Casimir inequalities for the spin-½ Heisenberg ladder with staggered dimerization

Each cell n ∈ ℤ has spins aₙ and bₙ of length ½ (ħ = 1), and

H = Σₙ [4 bₙ·aₙ₊₁ − 3 aₙ·bₙ₊₁ + 8 aₙ·bₙ].

Bound the ground-state energy per cell, e, in exact rationals by adding angular momenta.

Bounds and percentage ranges are rounded outwards (lower ends down, upper ends up). The gap and percentages come from the printed bounds.

Averaged over n, let x = ⟨bₙ·aₙ₊₁⟩, y = ⟨aₙ·bₙ₊₁⟩ and z = ⟨aₙ·bₙ⟩, so that e = 4x − 3y + 8z. A block here is two groups of spins, with one coupling inside each and one between them. The pairs in a group of total length A add up to [A(A + 1) − Σs(s + 1)]/2, and groups of lengths A ≥ B have a scalar product in [−B(A + 1), AB]. A block's lowest level, averaged over its images under the lattice's symmetries, is a linear inequality on the means, and a linear program combines these.

Single bonds give x ≥ −3/4, y ≤ 1/4 and z ≥ −3/4, so e ≥ −3 − 3/4 − 6 = −39/4 = −9.75.

Blocks of three spins:
- b₁·(a₁ + a₂) ≥ −½×(1 + 1), so x + z ≥ −1 (the last optimum had −3/2).
Then e = 4(x + z) − 3y + 4z ≥ −4 − 3/4 − 3 = −31/4 = −7.75. An optimal point is x = −1/4, y = 1/4, z = −3/4. Such blocks of four, five or six gain nothing in x, y and z alone.

Bring in the uncoupled p = ⟨aₙ·aₙ₊₁ + bₙ·bₙ₊₁⟩/2, which must cancel in the end:
- (a₁ + b₁ + a₂)² ≥ 3/4 (spin ½ or more) puts its three pairs' sum at or above (3/4 − 3×3/4)/2, so x + z + p ≥ −3/4.
- With a₁ + b₁ of length 0 or 1, −2 b₂·(a₁ + b₁) + a₁·b₁ is at least 0 − 3/4 = −3/4 or −1 + 1/4 = −3/4, so −2y + z − 2p ≥ −3/4.
Then e = (x + z) + 3(x + z + p) + (3/2)(−2y + z − 2p) + (5/2)z ≥ −1 − 9/4 − 9/8 − 15/8 = −25/4 = −6.25. An optimal point is x = −1/4, y = −1/4, z = −3/4, p = 1/4.

All two-group blocks of up to six among seven consecutive spins (ordered a₁, b₁, a₂, …), with 9 unknowns, stay at −25/4. The uncoupled p was picked with hindsight, by trying subsets of the means in this program's certificate.

From above, take products of blocks in which two groups at full length are coupled to their least total spin. The projection theorem gives the moments, and a bond between blocks has their product. Periods of 1, 2, 3 and 4 cells were searched.
- Single spins, repeated every cell: point a₁ up and b₁ down. Then x = −1/4, y = −1/4 and z = −1/4, so e ≤ −9/4 = −2.25.
- Pairs, repeated every cell: couple a₁ with b₁ to a singlet, so that ⟨a₁·b₁⟩ = −3/4. Then x = 0, y = 0 and z = −3/4, so e ≤ −6.
- Up to five spins: nothing lower was found.

Numerically, weighted clusters of 13 spins certify e ≥ −6.01315 (5 s for the best cluster tried), and a matrix-product state of bond dimension 32 certifies e ≤ −6.01314 (0.5 s). The gap between the rational bounds −25/4 and −6 is 0.250, about 4.2% of |e| ≈ 6.01314. By the numerical bounds, the rational lower bound's own error is 94 to 95% of that gap.

The matrix-product state has x = −0.0272, y = −0.0264, z = −0.7480 and p = 0.0258 (uncertified). Its excess over −25/4 is the sum of each inequality's slack times its multiplier:

inequality | slack | multiplier | product
x + z ≥ −1 | 0.2248 | 1 | 0.2248
x + z + p ≥ −3/4 | 0.0006 | 3 | 0.0018
−2y + z − 2p ≥ −3/4 | 0.0032 | 3/2 | 0.0048
z ≥ −3/4 | 0.0020 | 5/2 | 0.0050

These products, from the rounded means, add up to 0.2364.

With coupling J on the z bonds, e = 4x − 3y + Jz. Leaving out the uncoupled pairs, the inequalities above give:

J | optimal x, y, z | e ≥
0 to 4 | −3/4, 1/4, −1/4 | −15/4 − (1/4)J
4 to 16 | −1/4, 1/4, −3/4 | −7/4 − (3/4)J